Testing the correlations of five spins 1

Let Cᵢⱼ = ⟨Sᵢ·Sⱼ⟩, with ħ = 1. Does any state have these values?
  (a) C₁₂ = −0.7, C₁₃ = 0.6, C₁₄ = −0.6, C₁₅ = −1.1, C₂₃ = −0.7, C₂₄ = 0.7, C₂₅ = 0.5, C₃₄ = −1.2, C₃₅ = −0.7, C₄₅ = 0.7
  (b) C₁₂ = 0.2, C₁₃ = −0.8, C₁₄ = −0.4, C₁₅ = −1.5, C₂₃ = −1, C₂₄ = −0.7, C₂₅ = −1.2, C₃₄ = −0.4, C₃₅ = 0.2, C₄₅ = 0.1
  (c) C₁₂ = −0.9, C₁₃ = −0.1, C₁₄ = −0.8, C₁₅ = −0.9, C₂₃ = −1.5, C₂₄ = −0.8, C₂₅ = 0.6, C₃₄ = 0.6, C₃₅ = −1.3, C₄₅ = −0.8

(a) Each lies in a pair's range, [−2, 1]. The total spin S of a group fixes Σ Sᵢ·Sⱼ over its pairs at [S(S+1) − Σ s(s+1)]/2, and two groups with largest spins a ≥ b have a scalar product of at least −b(a + 1). So sums of C have floors, which the tables test on each group of sites.

For three sites, the sum over all pairs is at least (0 − 3·2)/2, at S = 0. The sum from each site in turn to the rest, such as C₁₂ + C₁₃, is at least (−1)·3.
sites | all pairs ≥ −3 | each site with the rest ≥ −3
1 2 3 | −0.8 | −0.1, −1.4, −0.1
1 2 4 | −0.6 | −1.3, 0, 0.1
1 2 5 | −1.3 | −1.8, −0.2, −0.6
1 3 4 | −1.2 | 0, −0.6, −1.8
1 3 5 | −1.2 | −0.5, −0.1, −1.8
1 4 5 | −1 | −1.7, 0.1, −0.4
2 3 4 | −1.2 | 0, −1.9, −0.5
2 3 5 | −0.9 | −0.2, −1.4, −0.2
2 4 5 | 1.9 | 1.2, 1.4, 1.2
3 4 5 | −1.2 | −1.9, −0.5, 0

For four sites, the sum over all pairs is at least (0 − 4·2)/2, at S = 0. The sum from each site in turn to the rest, such as C₁₂ + C₁₃ + C₁₄, is at least (−1)·4. The three ways of splitting them into two pairs give sums such as C₁₃ + C₁₄ + C₂₃ + C₂₄, of at least (−2)·3.
sites | all pairs ≥ −4 | each site with the rest ≥ −4 | two against two ≥ −6
1 2 3 4 | −1.9 | −0.7, −0.7, −1.3, −1.1 | 0, −3.2, −0.6
1 2 3 5 | −2.1 | −1.2, −0.9, −0.8, −1.3 | −0.7, −3.2, −0.3
1 2 4 5 | −0.5 | −2.4, 0.5, 0.8, 0.1 | −0.5, −0.4, −0.1
1 3 4 5 | −2.3 | −1.1, −1.3, −1.1, −1.1 | −3.6, −1, 0
2 3 4 5 | −0.7 | 0.5, −2.6, 0.2, 0.5 | −0.7, −0.7, 0

For five sites, the sum over all pairs is at least (0 − 5·2)/2, at S = 0. The sum from each site in turn to the rest, such as C₁₂ + C₁₃ + C₁₄ + C₁₅, is at least (−1)·5.
sites | all pairs ≥ −5 | each site with the rest ≥ −5
1 2 3 4 5 | −2.5 | −1.8, −0.2, −2, −0.4, −0.6

All pass, which alone proves nothing. They belong to the mixture of 70% ↓₁↑₂↓₃↑₄↑₅, 20% (1,5)(3,4)↑₂ and 10% (2,5)↑₁↓₃↑₄, where (i,j) is a singlet and an arrow a fully polarized spin.

(b) Each lies in a pair's range, [−2, 1].

sites | all pairs ≥ −3 | each site with the rest ≥ −3
1 2 3 | −1.6 | −0.6, −0.8, −1.8
1 2 4 | −0.9 | −0.2, −0.5, −1.1
1 2 5 | −2.5 | −1.3, −1, −2.7
1 3 4 | −1.6 | −1.2, −1.2, −0.8
1 3 5 | −2.1 | −2.3, −0.6, −1.3
1 4 5 | −1.8 | −1.9, −0.3, −1.4
2 3 4 | −2.1 | −1.7, −1.4, −1.1
2 3 5 | −2 | −2.2, −0.8, −1
2 4 5 | −1.8 | −1.9, −0.6, −1.1
3 4 5 | −0.1 | −0.2, −0.3, 0.3

sites | all pairs ≥ −4 | each site with the rest ≥ −4 | two against two ≥ −6
1 2 3 4 | −3.1 | −1, −1.5, −2.2, −1.5 | −2.9, −1.6, −1.7
1 2 3 5 | −4.1 | −2.1, −2, −1.6, −2.5 | −4.5, −2.1, −1.6
1 2 4 5 | −3.5 | −1.7, −1.7, −1, −2.6 | −3.8, −1.9, −1.3
1 3 4 5 | −2.8 | −2.7, −1, −0.7, −1.2 | −2.1, −2.6, −0.9
2 3 4 5 | −3 | −2.9, −1.2, −1, −0.9 | −2.1, −2.5, −1.4

So no state has them: C₁₂ + C₁₃ + C₁₅ + C₂₃ + C₂₅ + C₃₅ = 0.2 − 0.8 − 1.5 − 1 − 1.2 + 0.2 = −4.1 is 2.5% beyond its floor.

(c) Each lies in a pair's range, [−2, 1].

sites | all pairs ≥ −3 | each site with the rest ≥ −3
1 2 3 | −2.5 | −1, −2.4, −1.6
1 2 4 | −2.5 | −1.7, −1.7, −1.6
1 2 5 | −1.2 | −1.8, −0.3, −0.3
1 3 4 | −0.3 | −0.9, 0.5, −0.2
1 3 5 | −2.3 | −1, −1.4, −2.2
1 4 5 | −2.5 | −1.7, −1.6, −1.7
2 3 4 | −1.7 | −2.3, −0.9, −0.2
2 3 5 | −2.2 | −0.9, −2.8, −0.7
2 4 5 | −1 | −0.2, −1.6, −0.2
3 4 5 | −1.5 | −0.7, −0.2, −2.1

sites | all pairs ≥ −4 | each site with the rest ≥ −4 | two against two ≥ −6
1 2 3 4 | −3.5 | −1.8, −3.2, −1, −1 | −3.2, −2.6, −1.2
1 2 3 5 | −4.1 | −1.9, −1.8, −2.9, −1.6 | −1.9, −4.6, −1.7
1 2 4 5 | −3.6 | −2.6, −1.1, −2.4, −1.1 | −1.9, −3.4, −1.9
1 3 4 5 | −3.3 | −1.8, −0.8, −1, −3 | −2.4, −1.2, −3
2 3 4 5 | −3.2 | −1.7, −2.2, −1, −1.5 | −0.9, −1.1, −4.4

So no state has them: C₁₂ + C₁₃ + C₁₅ + C₂₃ + C₂₅ + C₃₅ = −0.9 − 0.1 − 0.9 − 1.5 + 0.6 − 1.3 = −4.1 is 2.5% beyond its floor.